Weighted cluster bounds for the two-orbital Hubbard model on the square lattice at n = 9/5

Spin-½ electrons move on an infinite two-dimensional lattice. Each site i also has a second orbital, labelled i′. The bond vectors, in the lattice basis, are (1,0), (0,1). Each site has four bonds.

  H = Σ_bonds [−t T_ij − t′ T_i′j′] + Σ_sites [U d_i + U₂ d_i′ + U′ n_i n_i′],

with T_ij = Σ_σ (c†_iσ c_jσ + h.c.), n_i = n_i↑ + n_i↓ and d_i = n_i↑ n_i↓. Here t = 1, t′ = 0.2, U = 4, U₂ = 4 and U′ = 4. There are n = 9/5 electrons per site, and e is the ground-state energy per site. How well do clusters of 2 to 4 sites bound e from below?

Bounds are rounded outwards (lower ones down, upper ones up), and levels are rounded down unless marked “about”. Unless stated otherwise, gaps and percentages come from the printed numbers.

Single bonds. Sharing each site's terms equally among its bonds writes H as a sum of two-site operators h.
  2 per cell: h = −T_12 − 0.2 T_1′2′ + (d_1 + d_1′ + d_2 + d_2′) + (n_1 n_1′ + n_2 n_2′). With N = 0 to 8 electrons the lowest levels are 0, −1, 0.5 − 0.5√17 ≥ −1.5616, −0.8902, 0.2262, 2.1098, 6.5 − 0.5√17 ≥ 4.4384, 8 and 12.
A bond holds N = 18/5 on average, and the cheapest mixture has N = 3 and 4, with weights 2/5 and 3/5, so e ≥ 2 × [2/5 × (−0.8902) + 3/5 × (0.2262)] ≥ −0.4408.

Upper bounds come from trial states. Uncorrelated sites, filled at random so as to minimize just the on-site terms, have energy 3.2. A Hartree–Fock state in a quadrupled cell (local spins up to 0.49 per orbital, a net spin of 0.12 per site, orbital occupations that differ by up to 0.98 on equivalent sites) gives e ≤ 2.1841. Separate strips holding 4/5 of the bonds, in matrix-product states of bond dimension 50, give e ≤ 2.3658. A gap is the distance from a lower bound to 2.1841, relative to the energy 3.2 − 2.1841 = 1.0159 gained over the uncorrelated sites.

Anderson's clusters. Averaging a ground state over the lattice's symmetries keeps its energy and gives equivalent terms equal means. So if a cluster operator h has the same total coefficient, for each type of term, as one cell of H − μ Σ (n_i + n_i′), then e − 1.8μ = ⟨h⟩, which is at least the lowest level λ of h over all sectors of particle number and Sᶻ. Each bound has its own best μ, and a cluster's means refer to a mixture of the lowest states of h with the right density. The table gives the lower bound on e when each total is shared equally, and when the shares are optimized. Sites are named by position, so 10 is the site at (1,0).
row | sites | shape | bonds | largest sector | equal weights | optimized | gap | seconds
(a) | 00 01 10 | path | 2 | 400 | 0.6349 | 0.6970 | 146% | 0.4
(b) | 00 01 10 11 | 4-ring | 4 | 4900 | 1.4489 | 1.4489 | 72% | 2
(c) | 00 01 02 11 | star | 3 | 4900 | 1.0780 | 1.2156 | 95% | 12

Number the sites as listed, from 1. Row (a) has bonds 12 13. In its certificate, at μ = 5, h is the sum over rows of the coefficient times the average of the operators.
operators | equal share | mean at equal shares (uncertified) | optimized coefficient, rounded
d_i, total 4:
  d_1 | 1/3 | 0.22 | 2.67
  d_2, d_3 | 2/3 | 0.08 | 1.33
d_i′, total 4:
  d_1′ | 1/3 | 0.07 | 2.5
  d_2′, d_3′ | 2/3 | 0.11 | 1.5
n_i n_i′, total 4:
  n_1 n_1′ | 1/3 | 0.77 | 2.61
  n_2 n_2′, n_3 n_3′ | 2/3 | 0.68 | 1.39
n_i, total −5:
  n_1 | 1/3 | 0.99 | −3.2
  n_2, n_3 | 2/3 | 0.70 | −1.8
n_i′, total −5:
  n_1′ | 1/3 | 0.87 | −3.22
  n_2′, n_3′ | 2/3 | 1.07 | −1.78
The terms that leave no choice add −2(T_12 + T_13)/2 − 0.4(T_1′2′ + T_1′3′)/2.
With 0, 1, 2, … electrons the lowest levels are about 0.00, −3.87, −6.41, −7.36, −8.02, −8.304, −8.305, −7.98, −7.21, −6.09, −4.59, −1.19, 4.00. The proved minimum gives e ≥ −8.3054 + 5 × 1.8 = 0.6946. A separate certificate, not shown, has less rounded coefficients, and its own minimum over all particle numbers gives 0.6970. Equal weights let ⟨n_1⟩ exceed ⟨n_2⟩ by 0.29, and the optimum brings both to about 0.91.

Reweighting (a) gains 0.0621, or 4.0% of its gap at equal weights. By the unrounded bounds of separate runs, reweighting only n_i with n_i′ gives 28% of that gain, only d_i with d_i′ gives 23% and only n_i n_i′ gives 7%. Reweighting all but n_i with n_i′ gives 39%, all but d_i with d_i′ gives 28% and all but n_i n_i′ gives 31%.

The gap 1.4871 of (a) splits among the terms of H by the difference of their uncertified means:
term | coefficient per site | mean in the bound | in the best trial state | part of the gap
T_ij | −2 | 1.31818 | 0.67429 | 1.288
T_i′j′ | −0.4 | 1.04452 | 0.16529 | 0.352
d_i | 4 | 0.16819 | 0.23348 | 0.261
d_i′ | 4 | 0.07434 | 0.00515 | −0.277
n_i n_i′ | 4 | 0.69528 | 0.66106 | −0.137

Result: 1.4489 ≤ e ≤ 2.1841, a gap of 72%. The lower bound comes from row (b), by a separate certificate that is not shown.